A lower bound worked in full for KOH, (4e, 4o)

The model geometry is linear, with these bond lengths in Å: K–O 2.18; O–H 0.96. H is the Coulomb Hamiltonian of 4 electrons in the 4 natural orbitals of a ¹A₁ CASSCF/def2-TZVP solution, with 12 inner orbitals (8 a₁, 2 b₁, 2 b₂) kept full.

Orbitals (C2v labels; outer means beyond the valence shells):
1 (b₁), 2 (b₂): O 2pπ
3 (b₁), 4 (b₂): outer O pπ

With E_pq = Σ_σ a†_pσ a_qσ, and leaving out the constant energy of the nuclei and inner orbitals, H = Σ h_pq E_pq + ½ Σ (pq|rs)(E_pq E_rs − δ_qr E_ps). The integrals below, rounded to whole millihartrees (mEh), define this finite model, whose lower bounds say nothing about the continuum. Those not related to them by permutation symmetry are zero.
h₁₁ = −2178, h₂₂ = −2178, h₃₃ = −1129, h₄₄ = −1129, h₁₃ = 574, h₂₄ = −574
(11|11) = 668, (22|22) = 668, (33|33) = 538, (44|44) = 538, (11|22) = 605, (11|33) = 580, (11|44) = 534, (22|33) = 534, (22|44) = 580, (33|44) = 492
(12|12) = 31, (13|13) = 164, (14|14) = 16, (23|23) = 16, (24|24) = 164, (34|34) = 23
(11|13) = −209, (11|24) = 187, (12|14) = 11, (12|23) = −11, (12|34) = −23, (13|22) = −187, (13|24) = −132, (13|33) = −186, (13|44) = −168, (14|23) = −16, (14|34) = −9, (22|24) = 209, (23|34) = 9, (24|33) = 168, (24|44) = 186

Enclose its lowest singlet energy E by a trial state and a certificate short enough to check.

Energy bounds are rounded outwards (lower ones down, upper ones up), and floors on eigenvalues and the certificate's constant are rounded down. Gaps come from the printed energies.

The determinant Φ with occupations |2200⟩ has E₀ = 2h₁₁ + 2h₂₂ + (11|11) + (22|22) + 4(11|22) − 2(12|12) = −5018. These orthogonal functions have its spin:
E₃₁E₄₂Φ, with squared norm 4 and coupling to Φ 4(13|24) − 2(14|23) = −496
E₃₁²Φ/2, with coupling to Φ (13|13) = 164, lies −2h₁₁ + 2h₃₃ − (11|11) + (33|33) − 4(11|22) + 4(22|33) + 2(12|12) − 2(23|23) = 1714 above it
E₄₂²Φ/2, with coupling to Φ (24|24) = 164
On Φ and these, H − E₀ has the lower triangle [0; −496, 8056; 164, −482, 1714; 164, −482, 0, 1714]. The coefficients 1, 0.05, −0.08, −0.08 give E ≤ −5018 − 52.2888/1.0228 ≤ −5069.12. Full CI, which is numerically exact, gives E ≤ −5070.920, so the correlation energy E₀ − E is 52.920 mEh.

On 4 electrons, H is a sum over pairs of K = (h + h′)/3 + v, where h and h′ act on the pair's two electrons and v is their repulsion. A singlet has on average 3 singlet and 3 triplet pairs. Each costs at least K's lowest eigenvalue for its spin (the D condition). The normalized pair 11 has 2×(−2178)/3 + 668 = −784.0, and 12 has (−2178 − 2178)/3 + 605 ± 31. Here are K's blocks, as rounded lower triangles, each with a floor on its eigenvalues that was proved by exact elimination.
Singlet 11, 13, 22, 24, 33, 44: [−784.0; −25.0, −358.3; 31.0, −15.6, −784.0; 15.6, −39.0, 25.0, −358.3; 164.0, 7.5, 16.0, 12.7, −214.7; 16.0, −12.7, 164.0, −7.5, 23.0, −214.7] ≥ −851.2
Singlet 12, 14, 23, 34: [−816.0; 6.7, −552.3; −6.7, −155.0, −552.3; −148.0, 14.3, −14.3, −237.7] ≥ −852.2
Triplet 12, 14, 23, 34: [−878.0; −15.3, −584.3; −15.3, 109.0, −584.3; −116.0, 32.3, 32.3, −283.7] ≥ −900.3
Triplet 13, 24: [−686.3; −7.0, −686.3] ≥ −693.4
So E ≥ −3×852.2 − 3×900.3 = −5257.5, a gap of 353% of the correlation energy.

Holes give the Q condition. The full shell has the Fock elements F₁₁ = −2178 + 668 + 2×605 − 31 + 2×580 − 164 + 2×534 − 16 = 1717, F₂₂ = −2178 + 668 + 2×605 − 31 + 2×534 − 16 + 2×580 − 164 = 1717, F₃₃ = −1129 + 538 + 2×580 − 164 + 2×534 − 16 + 2×492 − 23 = 2418, F₄₄ = −1129 + 538 + 2×534 − 16 + 2×580 − 164 + 2×492 − 23 = 2418, F₁₃ = −511 and F₂₄ = 511, and the energy tr(h + F) = 1656. Its 4 holes have −F for h and the same repulsion, and form 3 singlet and 3 triplet pairs.
Singlet 11, 13, 22, 24, 33, 44: [−476.7; −54.7, −634.3; 31.0, −15.6, −476.7; 15.6, −39.0, 54.7, −634.3; 164.0, −22.2, 16.0, 12.7, −1074.0; 16.0, −12.7, 164.0, 22.2, 23.0, −1074.0] ≥ −1132.1
Singlet 12, 14, 23, 34: [−508.7; 27.7, −828.3; −27.7, −155.0, −828.3; −148.0, −6.7, 6.7, −1097.0] ≥ −1132.2
Triplet 12, 14, 23, 34: [−570.7; 5.7, −860.3; 5.7, 109.0, −860.3; −116.0, 11.3, 11.3, −1143.0] ≥ −1166.4
Triplet 13, 24: [−962.3; −7.0, −962.3] ≥ −969.4
So E ≥ 1656 − 3×1132.2 − 3×1166.4 = −5239.8, a gap of 319%.

Subtracting squares first does better. Let γ_pq = ⟨E_pq⟩ and Γ_pq,rs = Σ_στ ⟨a†_pσ a†_qτ a_sτ a_rσ⟩ = Γ_qp,sr = Γ_rs,pq in a real state, so that ⟨H⟩ = Σ h_pq γ_pq + ½ Σ (pr|qs) Γ_pq,rs. ‖B‖² is ⟨B†B⟩ summed over any spin components, and P†_pq = a†_p↑a†_q↓ + a†_q↑a†_p↓ (one term if p = q).
s₁ = ‖E₂₄ − 0.99E₁₃ + 0.19E₄₂ − 0.19E₃₁‖² = 0.0361γ₁₁ + 0.0361γ₂₂ + 0.9801γ₃₃ + γ₄₄ + 1.0162Γ₁₃,₃₁ + 1.0361Γ₂₄,₄₂ + 0.3762Γ₁₁,₃₃ − 0.7562Γ₁₂,₃₄ − 2.0522Γ₁₄,₃₂ + 0.38Γ₂₂,₄₄
s₂ = ‖P†₁₁ + 0.52P†₂₂ + 0.11P†₃₃ + 0.07P†₄₄‖² = 1.2874 − γ₁₁ − 0.2704γ₂₂ − 0.0121γ₃₃ − 0.0049γ₄₄ + 0.5Γ₁₁,₁₁ + 0.1352Γ₂₂,₂₂ + 0.00605Γ₃₃,₃₃ + 0.00245Γ₄₄,₄₄ + 0.52Γ₁₁,₂₂ + 0.11Γ₁₁,₃₃ + 0.07Γ₁₁,₄₄ + 0.0572Γ₂₂,₃₃ + 0.0364Γ₂₂,₄₄ + 0.0077Γ₃₃,₄₄
s₃ = ‖E₂₃ + 0.64E₄₃ − 0.33E₂₁‖² = 0.1089γ₁₁ + 1.4096γ₃₃ − 0.66γ₁₃ + 0.1089Γ₁₂,₂₁ + Γ₂₃,₃₂ + 0.4096Γ₃₄,₄₃ − 0.66Γ₁₂,₂₃ − 0.4224Γ₁₄,₂₃ + 1.28Γ₂₃,₃₄
s₄ = ‖P†₁₂ + 0.46P†₁₄ + 0.46P†₂₃ − 0.08P†₃₄‖² = 2.8592 − 1.2116γ₁₁ − 1.2116γ₂₂ − 0.218γ₃₃ − 0.218γ₄₄ − 0.8464γ₁₃ − 0.8464γ₂₄ + Γ₁₂,₁₂ + Γ₁₂,₂₁ + 0.2116Γ₁₄,₁₄ + 0.2116Γ₁₄,₄₁ + 0.2116Γ₂₃,₂₃ + 0.2116Γ₂₃,₃₂ + 0.0064Γ₃₄,₃₄ + 0.0064Γ₃₄,₄₃ + 0.92Γ₁₂,₁₄ + 0.92Γ₁₂,₂₃ + 0.92Γ₁₂,₃₂ − 0.16Γ₁₂,₃₄ + 0.92Γ₁₂,₄₁ − 0.16Γ₁₂,₄₃ + 0.4232Γ₁₄,₂₃ + 0.4232Γ₁₄,₃₂ − 0.0736Γ₁₄,₃₄ − 0.0736Γ₁₄,₄₃ − 0.0736Γ₂₃,₃₄ − 0.0736Γ₂₃,₄₃
s₅ = ‖P†₂₂ + 0.64P†₂₄ − 0.23P†₁₃‖² = 1.925 − 0.0529γ₁₁ − 1.4096γ₂₂ − 0.0529γ₃₃ − 0.4096γ₄₄ − 1.28γ₂₄ + 0.0529Γ₁₃,₁₃ + 0.0529Γ₁₃,₃₁ + 0.5Γ₂₂,₂₂ + 0.4096Γ₂₄,₂₄ + 0.4096Γ₂₄,₄₂ − 0.46Γ₁₃,₂₂ − 0.2944Γ₁₃,₂₄ − 0.2944Γ₁₃,₄₂ + 1.28Γ₂₂,₂₄
s₆ = ‖P†₂₂ − 0.52P†₁₁ + 0.08P†₄₄ − 0.03P†₃₃‖² = 1.2777 − 0.2704γ₁₁ − γ₂₂ − 0.0009γ₃₃ − 0.0064γ₄₄ + 0.1352Γ₁₁,₁₁ + 0.5Γ₂₂,₂₂ + 0.00045Γ₃₃,₃₃ + 0.0032Γ₄₄,₄₄ − 0.52Γ₁₁,₂₂ + 0.0156Γ₁₁,₃₃ − 0.0416Γ₁₁,₄₄ − 0.03Γ₂₂,₃₃ + 0.08Γ₂₂,₄₄ − 0.0024Γ₃₃,₄₄
s₇ = ‖P†₁₄ − 0.74P†₁₂ + 0.64P†₂₃ + 0.07P†₃₄‖² = 3.9242 − 1.5476γ₁₁ − 0.9572γ₂₂ − 0.4145γ₃₃ − 1.0049γ₄₄ + 0.8072γ₁₃ + 1.3904γ₂₄ + 0.5476Γ₁₂,₁₂ + 0.5476Γ₁₂,₂₁ + Γ₁₄,₁₄ + Γ₁₄,₄₁ + 0.4096Γ₂₃,₂₃ + 0.4096Γ₂₃,₃₂ + 0.0049Γ₃₄,₃₄ + 0.0049Γ₃₄,₄₃ − 1.48Γ₁₂,₁₄ − 0.9472Γ₁₂,₂₃ − 0.9472Γ₁₂,₃₂ − 0.1036Γ₁₂,₃₄ − 1.48Γ₁₂,₄₁ − 0.1036Γ₁₂,₄₃ + 1.28Γ₁₄,₂₃ + 1.28Γ₁₄,₃₂ + 0.14Γ₁₄,₃₄ + 0.14Γ₁₄,₄₃ + 0.0896Γ₂₃,₃₄ + 0.0896Γ₂₃,₄₃
s₈ = ‖E₁₄ − 0.27E₂₃ + 0.1E₂₁‖² = 0.01γ₁₁ + 0.0729γ₃₃ + γ₄₄ − 0.054γ₁₃ + 0.01Γ₁₂,₂₁ + Γ₁₄,₄₁ + 0.0729Γ₂₃,₃₂ + 0.2Γ₁₁,₂₄ − 0.054Γ₁₂,₂₃ − 0.54Γ₁₃,₄₂
s₉ = ‖E₁₃ + 0.99E₂₄ − 0.01E₄₂‖² = 0.0001γ₂₂ + γ₃₃ + 0.9801γ₄₄ + Γ₁₃,₃₁ + 0.9802Γ₂₄,₄₂ − 0.02Γ₁₂,₃₄ + 1.98Γ₁₄,₃₂ − 0.0198Γ₂₂,₄₄

In ⟨H⟩ − 294s₁ − 228s₂ − 104.3s₃ − 93s₄ − 46.2s₅ − 171s₆ − 44s₇ − 84.8s₈ − 80.5s₉, these coefficients change:
constant: −1.2874×228 − 2.8592×93 − 1.925×46.2 − 1.2777×171 − 3.9242×44 ≥ −1039.52
γ₁₁: −2178 − 0.0361×294 + 228 − 0.1089×104.3 + 1.2116×93 + 0.0529×46.2 + 0.2704×171 + 1.5476×44 − 0.01×84.8 ≈ −1743.36
γ₂₂: −2178 − 0.0361×294 + 0.2704×228 + 1.2116×93 + 1.4096×46.2 + 171 + 0.9572×44 − 0.0001×80.5 ≈ −1736.05
γ₃₃: −1129 − 0.9801×294 + 0.0121×228 − 1.4096×104.3 + 0.218×93 + 0.0529×46.2 + 0.0009×171 + 0.4145×44 − 0.0729×84.8 − 80.5 ≈ −1606.98
γ₄₄: −1129 − 294 + 0.0049×228 + 0.218×93 + 0.4096×46.2 + 0.0064×171 + 1.0049×44 − 84.8 − 0.9801×80.5 ≈ −1501.07
γ₁₃: 1148 + 0.66×104.3 + 0.8464×93 − 0.8072×44 + 0.054×84.8 ≈ 1264.62
γ₂₄: −1148 + 0.8464×93 + 1.28×46.2 − 1.3904×44 ≈ −1071.33
Γ₁₁,₁₁: 334 − 0.5×228 − 0.1352×171 ≈ 196.88
Γ₁₂,₁₂: 605 − 93 − 0.5476×44 ≈ 487.91
Γ₁₂,₂₁: 31 − 0.1089×104.3 − 93 − 0.5476×44 − 0.01×84.8 ≈ −98.3
Γ₁₃,₁₃: 580 − 0.0529×46.2 ≈ 577.56
Γ₁₃,₃₁: 164 − 1.0162×294 − 0.0529×46.2 − 80.5 ≈ −217.71
Γ₁₄,₁₄: 534 − 0.2116×93 − 44 ≈ 470.32
Γ₁₄,₄₁: 16 − 0.2116×93 − 44 − 84.8 ≈ −132.48
Γ₂₂,₂₂: 334 − 0.1352×228 − 0.5×46.2 − 0.5×171 ≈ 194.57
Γ₂₃,₂₃: 534 − 0.2116×93 − 0.4096×44 ≈ 496.3
Γ₂₃,₃₂: 16 − 104.3 − 0.2116×93 − 0.4096×44 − 0.0729×84.8 ≈ −132.18
Γ₂₄,₂₄: 580 − 0.4096×46.2 ≈ 561.08
Γ₂₄,₄₂: 164 − 1.0361×294 − 0.4096×46.2 − 0.9802×80.5 ≈ −238.44
Γ₃₃,₃₃: 269 − 0.00605×228 − 0.00045×171 ≈ 267.54
Γ₃₄,₃₄: 492 − 0.0064×93 − 0.0049×44 ≈ 491.19
Γ₃₄,₄₃: 23 − 0.4096×104.3 − 0.0064×93 − 0.0049×44 ≈ −20.53
Γ₄₄,₄₄: 269 − 0.00245×228 − 0.0032×171 ≈ 267.89
Γ₁₁,₂₂: 31 − 0.52×228 + 0.52×171 = 1.36
Γ₁₁,₂₄: 22 − 0.2×84.8 = 5.04
Γ₁₁,₃₃: 164 − 0.3762×294 − 0.11×228 − 0.0156×171 ≈ 25.65
Γ₁₁,₄₄: 16 − 0.07×228 + 0.0416×171 ≈ 7.15
Γ₁₂,₁₄: 374 − 0.92×93 + 1.48×44 = 353.56
Γ₁₂,₂₃: −22 + 0.66×104.3 − 0.92×93 + 0.9472×44 + 0.054×84.8 ≈ 7.53
Γ₁₂,₃₂: −374 − 0.92×93 + 0.9472×44 ≈ −417.88
Γ₁₂,₃₄: −264 + 0.7562×294 + 0.16×93 + 0.1036×44 + 0.02×80.5 ≈ −20.63
Γ₁₂,₄₁: 22 − 0.92×93 + 1.48×44 = 1.56
Γ₁₂,₄₃: −32 + 0.16×93 + 0.1036×44 ≈ −12.56
Γ₁₃,₂₂: −22 + 0.46×46.2 ≈ −0.75
Γ₁₃,₂₄: −46 + 0.2944×46.2 ≈ −32.4
Γ₁₃,₄₂: −32 + 0.2944×46.2 + 0.54×84.8 ≈ 27.39
Γ₁₄,₂₃: −46 + 0.4224×104.3 − 0.4232×93 − 1.28×44 ≈ −97.62
Γ₁₄,₃₂: −264 + 2.0522×294 − 0.4232×93 − 1.28×44 − 1.98×80.5 ≈ 84.28
Γ₁₄,₃₄: −336 + 0.0736×93 − 0.14×44 ≈ −335.32
Γ₁₄,₄₃: −18 + 0.0736×93 − 0.14×44 ≈ −17.32
Γ₂₂,₂₄: 418 − 1.28×46.2 ≈ 358.86
Γ₂₂,₃₃: 16 − 0.0572×228 + 0.03×171 ≈ 8.09
Γ₂₂,₄₄: 164 − 0.38×294 − 0.0364×228 − 0.08×171 + 0.0198×80.5 ≈ 31.89
Γ₂₃,₃₄: 18 − 1.28×104.3 + 0.0736×93 − 0.0896×44 ≈ −112.6
Γ₂₃,₄₃: 336 + 0.0736×93 − 0.0896×44 ≈ 338.9
Γ₃₃,₄₄: 23 − 0.0077×228 + 0.0024×171 ≈ 21.65
Sharing each, unrounded, among its equal moments gives new integrals, and a new K.
Singlet 11, 13, 22, 24, 33, 44: [−768.48; 2.50, −756.93; 1.36, −0.53, −768.22; 3.56, −2.50, 1.24, −756.41; 25.65, 35.03, 8.09, 12.73, −536.24; 7.15, −12.73, 31.89, 10.53, 21.65, −464.93] ≥ −771.69
Singlet 12, 14, 23, 34: [−770.20; −0.99, −743.64; 5.59, −6.67, −750.23; −16.60, 34.45, −65.40, −565.36] ≥ −771.77
Triplet 12, 14, 23, 34: [−573.60; −2.55, −478.68; 1.94, −90.95, −485.86; −4.03, 51.77, −47.20, −524.30] ≥ −574.04
Triplet 13, 24: [−321.52; −29.90, −279.52] ≥ −337.06
So E ≥ −1039.52 − 3×771.77 − 3×574.04 = −5076.95, a gap of 11%, and with the short trial state −5076.95 ≤ E ≤ −5069.12.

What each square buys, with the weights optimized afresh each time:
square | E ≥ with those up to it | E ≥ with all but it
s₁ | −5161.1 | −5213.5
s₂ | −5130.0 | −5143.7
s₃ | −5117.5 | −5105.8
s₄ | −5116.1 | −5113.0
s₅ | −5105.0 | −5094.5
s₆ | −5100.3 | −5104.8
s₇ | −5088.7 | −5099.9
s₈ | −5084.1 | −5085.6
s₉ | −5076.7 | −5084.1

A semidefinite program over all squares of aa, a†a† and a†a (DQG) certifies −5071.698 (a gap of 1.5%, in 0.02 s). Adding T1 and T2′, the sums of two squares of cubic operators whose three-electron terms cancel, gives −5071.101 (a gap of 0.34%, in 0.05 s).